A quantum dot of eleven unit cubes in three layers

Layer 1:
· · · ·
A B C D
· · · ·

Layer 2:
· · E ·
· · F ·
G H I ·

Layer 3:
· · · ·
· · · ·
· J K ·

Layers are stacked along z, with x to the right and y up the page. Bound the lowest eigenvalue λ of the continuum −∇² in the union of A to K, with ψ = 0 on its surface. How much does λ rise when one cube is removed?

Bounds, including those on each rise, are rounded outwards (lower ones down, upper ones up). Gaps and rises come from the printed bounds.

Enlarging the dot lowers λ, so the enclosing 4×3×3 box gives λ ≥ π²(1/16 + 1/9 + 1/9) ≥ 2.810. The ball of the same volume 11, with a radius just under 1.3797, lies lower too (Faber–Krahn), so λ ≥ π²/1.3797² ≥ 5.184. Along a wall-to-wall chord of length ℓ, the kinetic energy is at least π²/ℓ² per unit probability. Summed over the axis-parallel chords through a point, 1/ℓ² is 1/9 + 1/9 + 1/4 = 17/36 in I; 1/16 + 1/4 + 1 = 21/16 in C; 1/9 + 1/4 + 1 = 49/36 in F and H; 1/4 + 1/4 + 1 = 3/2 in J and K; 1/16 + 1 + 1 = 33/16 in A, B and D; 1/9 + 1 + 1 = 19/9 in E and G. So λ ≥ 17π²/36 ≥ 4.660.

A plane section, which costs at least its own lowest level (certified separately), can replace two of the chords. Each cube then pays for its section and for the chord normal to it.

normal | sections and their lower bounds | a cheapest cube | λ ≥
x | CEFIK 7.68; HJ 12.33; A, B, D, G 19.73 | C: 7.68 + π²/16 | 8.29
y | GHIJK 4.69; ABCDF 8.03; E 19.73 | I: 4.69 + π²/9 | 5.78
z | EFGHI 9.18; ABCD 10.48; JK 12.33 | F: 9.18 + π²/4 | 11.64

The inscribed 2×1×2 box HIJK gives λ ≤ 3π²/2 ≤ 14.81. A better trial state mixes the normalized ground states of three boxes, each extended by zero: u₁ on HIJK (2×1×2, level 14.81), u₂ on EFI (1×3×1, level 20.84) and u₃ on GHI (3×1×1, level 20.84). Where they overlap, (∫uᵢuⱼ, ∫∇uᵢ·∇uⱼ) is (0.129, 0.779) for u₁u₂; (0.486, 6.54) for u₁u₃; (0.128, 1.55) for u₂u₃. These are rounded to the safe side, and ψ = 10u₁ + 2u₂ + u₃ has ∫ψ² ≥ 120.392 and ∫|∇ψ|² ≤ 1753.36, so λ ≤ 14.57.

Hersch's method gives each shared face its own number p, and adds p∫ψ² over that face to the energy on one side and −p∫ψ² on the other, which changes nothing in total. Each cube then separates into intervals with these Robin coefficients at their ends (∞ at walls), and λ is at least the lowest cube's level. The table gives each interval's two coefficients and its ground state, with rounded constants and coordinates measured within the cube, and adds up the exact levels, each rounded down.

cube | x ends: ground state | y | z | level ≥
A | (∞, −2.6): sinh(2.57x) | (∞, ∞): sin(πy) | (∞, ∞): sin(πz) | −6.61 + 9.86 + 9.86 = 13.11
B | (2.6, −2.6): exp(2.6x) | (∞, ∞): sin(πy) | (∞, ∞): sin(πz) | −6.76 + 9.86 + 9.86 = 12.96
C | (2.6, 2.6): cos(1.89x − 0.94) | (∞, ∞): sin(πy) | (∞, −1.2): sinh(0.790z) | 3.55 + 9.86 − 0.63 = 12.78
D | (−2.6, ∞): sinh(2.57(1−x)) | (∞, ∞): sin(πy) | (∞, ∞): sin(πz) | −6.61 + 9.86 + 9.86 = 13.11
E | (∞, ∞): sin(πx) | (−2.6, ∞): sinh(2.57(1−y)) | (∞, ∞): sin(πz) | 9.86 − 6.61 + 9.86 = 13.11
F | (∞, ∞): sin(πx) | (−1.3, 2.6): sinh(1.22(1−y) + 0.51) | (1.2, ∞): sin(2.09(1−z)) | 9.86 − 1.50 + 4.37 = 12.73
G | (∞, −2.6): sinh(2.57x) | (∞, ∞): sin(πy) | (∞, ∞): sin(πz) | −6.61 + 9.86 + 9.86 = 13.11
H | (2.6, −1): sinh(0.813x + 0.32) | (∞, ∞): sin(πy) | (∞, 0.6): sin(1.88z) | −0.67 + 9.86 + 3.53 = 12.72
I | (1, ∞): sin(2.03(1−x)) | (∞, 1.3): sin(2.12y) | (∞, 1): sin(2.03z) | 4.11 + 4.49 + 4.11 = 12.71
J | (∞, −0.3): sin(1.35x) | (∞, ∞): sin(πy) | (−0.6, ∞): sin(1.05(1−z)) | 1.82 + 9.86 + 1.10 = 12.78
K | (0.3, ∞): sin(1.74(1−x)) | (∞, ∞): sin(πy) | (−1, ∞): (1−z) | 3.03 + 9.86 = 12.89

Hence λ ≥ 12.71, set by I, which beats the planes' 11.64. Subdividing tightens this. Each row below uses the optimal p on its grid for the lower bound, and Rayleigh–Ritz with piecewise triquadratic functions for the upper one. Graded parts grow as 1:3:5 from both ends.

parts per side | numbers p | functions | lower | upper | gap/upper | time
1 | 11 | 23 | 12.78 | 14.15 | 9.7% | 6 ms
2 equal | 176 | 399 | 13.22 | 13.96 | 5.3% | 20 ms
4 equal | 1760 | 4319 | 13.54 | 13.86 | 2.3% | 0.2 s
4 graded | 1760 | 4319 | 13.63 | 13.85 | 1.6% | 0.2 s
6 graded | 6336 | 15983 | 13.72 | 13.83 | 0.80% | 1.1 s

Removing a cube can only raise λ. The same method encloses the new level, here for seven of the cubes, favouring the well-occupied ones, beside the (uncertified) probability that each held before. Rises are measured from [13.72, 13.83].

removed | probability | lower | upper | rise
C, which cuts off D and AB | 0.7% | 13.74 | 13.92 | at most 1.5%
D | <0.1% | 13.64 | 13.86 | at most 1.1%
E | <0.1% | 13.66 | 13.87 | at most 1.1%
H, which cuts off G | 24% | 16.12 | 16.54 | 16% to 21%
I, which cuts off GHJK | 34% | 17.08 | 17.41 | 23% to 27%
J | 17% | 15.59 | 16.06 | 12% to 18%
K | 19% | 16.04 | 16.47 | 15% to 21%